The order of the low levels of two electrons on charges 3/2, 3/2, 3/2 and 1/2 (line, R = 1.5 bohr)

Two electrons move in the continuum around fixed point charges: X(1), X(2), X(3) and X(4) lie on a line in that order, with spacing R, where R = 1.5. In atomic units Ĥ = h₁ + h₂ + 1/r₁₂, with h = −∇²/2 − (3/2)/r_X(1) − (3/2)/r_X(2) − (3/2)/r_X(3) − (1/2)/r_X(4). Energies omit the Coulomb energy among the centres, (3/4)/1.5 + 2·(9/4)/1.5 + (3/4)/3 + (9/4)/3 + (3/4)/4.5 ≈ 4.667. The point group is C∞v, of whose rotations about the z axis only multiples of 45° are used to sort the states. Levels are numbered 1¹Σ⁺, 2¹Σ⁺, … in each sector. How much of their order can be proved?

Bounds are rounded outwards (lower ones down, upper ones up). Gaps come from the printed numbers.

The states of h below −0.626 are counted by the eigenvalues above 1 of its Birman–Schwinger kernel. Expanding that in 1540 Sturmians, with a bound on the rest, shows that eigenvalue number 28 is at most 0.986, so there are only 27: 9×σ + 5×π + 3×δ + φ. Gaussian orbitals |i⟩ approximate those, and 4×σ + 3×π + δ more allow for correlation. Bounds on their residuals prove h ≥ Σ eᵢ|i⟩⟨i| − 0.626(1 − P), where P projects on all 39. These are the main ones used below, with their radius about the centre of charge, their mean inverse distance from each kind of centre (which shows where they sit) and their e:

orbital | √⟨r²⟩ | ⟨1/r_X(1)⟩ | ⟨1/r_X(2)⟩ | ⟨1/r_X(3)⟩ | ⟨1/r_X(4)⟩ | e
1σ | 1.16 | 0.70 | 1.42 | 0.87 | 0.38 | −3.386
2σ | 1.69 | 0.93 | 0.72 | 1.10 | 0.47 | −2.759
3σ | 1.91 | 1.02 | 0.96 | 0.74 | 0.44 | −2.146
1π | 1.94 | 0.48 | 0.66 | 0.54 | 0.34 | −1.747
4σ | 2.7 | 0.39 | 0.46 | 0.55 | 0.38 | −1.392
5σ | 3.0 | 0.36 | 0.49 | 0.53 | 0.70 | −1.323

Without repulsion a configuration has its bare energy, the sum of its e. A state with an electron outside P is only known to lie above −3.386 − 0.626 = −4.012, a ceiling on every bound from these orbitals. Bazley's projection restores part of the repulsion: by Cauchy–Schwarz, 1/r₁₂ is at least the operator that is (Q r₁₂ Q)⁻¹ on a set Q of configurations and 0 elsewhere, so that replacement lowers every level. Here Q holds all 1521 products, and the true Ĥ in the same space gives upper bounds (36 s). Each gap is relative to the level's distance below the one-electron ion at −3.379.

level | leading configuration (uncertified) | its bare energy | lower | upper | gap
1¹Σ⁺ | (1σ)² 92% | −3.386 − 3.386 = −6.772 | −6.003 | −5.960 | 1.7%
1³Σ⁺ | 1σ 2σ 98% | −3.386 − 2.759 = −6.145 | −5.663 | −5.645 | 0.79%
2¹Σ⁺ | 1σ 2σ 94% | −3.386 − 2.759 = −6.145 | −5.387 | −5.341 | 2.3%
2³Σ⁺ | 1σ 3σ 98% | −3.386 − 2.146 = −5.532 | −5.013 | −4.988 | 1.6%
3¹Σ⁺ | (2σ)² 57% | −2.759 − 2.759 = −5.518 | −5.012 | −4.969 | 2.7%
4¹Σ⁺ | 1σ 3σ 52% | −3.386 − 2.146 = −5.532 | −4.696 | −4.629 | 5.4%
1³Π | 1σ 1π 96% | −3.386 − 1.747 = −5.133 | −4.643 | −4.627 | 1.3%
1¹Π | 1σ 1π 92% | −3.386 − 1.747 = −5.133 | −4.573 | −4.547 | 2.2%
3³Σ⁺ | 2σ 3σ 96% | −2.759 − 2.146 = −4.905 | −4.472 | −4.450 | 2.1%
4³Σ⁺ | 1σ 4σ 90% | −3.386 − 1.392 = −4.778 | −4.394 | −4.377 | 1.7%
5¹Σ⁺ | 1σ 4σ 87% | −3.386 − 1.392 = −4.778 | −4.365 | −4.335 | 3.1%
5³Σ⁺ | 1σ 5σ 89% | −3.386 − 1.323 = −4.709 | −4.340 | −4.324 | 1.7%

The same calculation puts every other level at −4.316 or above, so exactly 5·1 + 1·2 + 5·3 + 1·6 = 28 states lie lower, counting each level's spin and spatial degeneracy. The proved order is 1¹Σ⁺ < 1³Σ⁺ < 2¹Σ⁺ < {2³Σ⁺, 3¹Σ⁺} < {4¹Σ⁺, 1³Π} < 1¹Π < 3³Σ⁺ < 4³Σ⁺ < {5¹Σ⁺, 5³Σ⁺}, with overlapping enclosures in braces.

Separate Temple–Lehmann bounds with correlated Gaussians narrow 1¹Σ⁺ to [−5.964726, −5.964613], 1³Σ⁺ to [−5.6460026, −5.6459245] and 1³Π to [−4.629688, −4.629112].

Where one configuration makes up at least half of both a triplet and a singlet of the same symmetry, the best of these enclosures test Hund's rule. The means are those of the pure configuration in each spin:

configuration | levels | ⟨r₁₂⟩ | ⟨1/r₁₂⟩ | singlet − triplet | lower level
1σ 2σ | 1³Σ⁺, 2¹Σ⁺ | 2.25, 1.48 | 0.511, 0.891 | [0.2589245, 0.3050026] | triplet
1σ 3σ | 2³Σ⁺, 4¹Σ⁺ | 2.08, 1.90 | 0.553, 0.841 | [0.292, 0.384] | triplet
1σ 1π | 1³Π, 1¹Π | 2.21, 1.96 | 0.529, 0.659 | [0.056112, 0.082688] | triplet
1σ 4σ | 4³Σ⁺, 5¹Σ⁺ | 2.80, 2.76 | 0.416, 0.470 | [0.012, 0.059] | triplet